Slowest relaxation of a stirred mixture of 4 species

N particles react by
2A ⇌ B + D, k = 1 forward, 3 back
2A ⇌ C + D, k = 1 forward, 3 back
A + B ⇌ 2C, k = 1 forward, 3 back
A + D ⇌ C + D, k = 1 forward, 3 back
B + C ⇌ C + D, k = 3 forward, 1 back
C + D ⇌ 2D, k = 3 forward, 1 back
at rates k·nn′/N, or k·n(n − 1)/N for like reactants. Bound the master equation's least nonzero decay rate Δ, over all compositions, as N → ∞.

All bounds are rounded outwards (lower ones down, upper ones up). The percentage width comes from the printed bounds.

Write dp/dt = −Hp/N. Detailed balance holds at A:B:C:D = 3:1:1:3, so H is similar to a sum of positive terms hᵢⱼ, one for each pair of particles. Two particles: H = [[4,0,0,−3,−3,0], [0,1,0,0,−3,0], [0,0,3,0,−1,0], [−2,0,0,3,0,0], [−2,−1,−3,0,10,−2], [0,0,0,0,−3,2]] on AA,AD,BC,BD,CD,DD; H = [[1,−6], [−1,6]] on AB,CC; and H = 0 on any other pair. So a pair term has norm at most 12.02.

Upper bounds. The fractions obey a′ = −4a² − ab − ad + 6bd + 3c² + 9cd, b′ = a² − ab − 3bc − 3bd + 3c² + cd, c′ = a² + 2ab + ad − 6c² − 9cd + d², d′ = 2a² + 3bc − 3bd − cd − d². Near an equilibrium, linear observables are eigenfunctions up to an error of order 1/√N, so each nonzero eigenvalue x of the linearized dynamics is at least Δ. Among the species present, its matrix is minus the Jacobian. For absent species it is instead minus the rate matrix of one such particle in that background, which counts as lost when a reaction leaves two of them. For example, by composition A:B:C:D,
0:1:0:0 has [[1,0,0,0], [0,0,0,0], [0,0,3,0], [0,0,0,3]], x(x − 1)(x − 3)² = 0, so Δ ≤ 1.
3:1:1:3 has [[28,−15,−33,−12], [−5,15,−6,2], [−11,−6,39,0], [−12,6,0,10]]/8, x(64x³ − 736x² + 2287x − 1674) = 0, so Δ ≤ 1.061.

Lower bounds. H² sums products of pair terms that coincide (≥ 0), share one particle (T) or are disjoint (R ≥ 0). If T + tR ≥ κH for n particles and some fixed t, averaging over the n-subsets of N particles gives T + tR(n − 3)/(N − 3) ≥ κH(N − 2)/(n − 2). For large N the left side is at most H², so Δ ≥ κ/(n − 2).

Lower bounds on Δ as n grows. Knabe's version uses only the n-particle gap ε and the pair term's norm, and the other columns are κ/(n − 2):
n | largest matrix | gap ε of H ≥ | Knabe (ε − 12.02)/(n − 2) | t = 0 | t = 1 | t = 100 | seconds
3 | 19 | 0.8695 | none | fails (≈ −4.2) | fails (≈ −4.2) | fails (≈ −4.2) | 0.02
4 | 34 | 1.82 | none | fails (≈ −2.4) | fails (≈ −1.9) | 0.209 | 0.02
5 | 55 | 2.796 | none | fails (≈ −1.6) | fails (≈ −1.0) | 0.808 | 0.03
7 | 119 | 4.795 | none | fails (≈ −0.89) | fails (≈ −0.29) | 0.964 | 0.05
10 | 285 | 7.797 | none | fails (≈ −0.37) | 0.161 | 0.982 | 0.3

So 0.982 ≤ Δ ≤ 1, a width of 1.8% of the upper bound. A worst state (uncertified) at n = 10, t = 100 has mean composition 10:90:≈0:≈0%, against 0:100:0:0% for the best equilibrium above.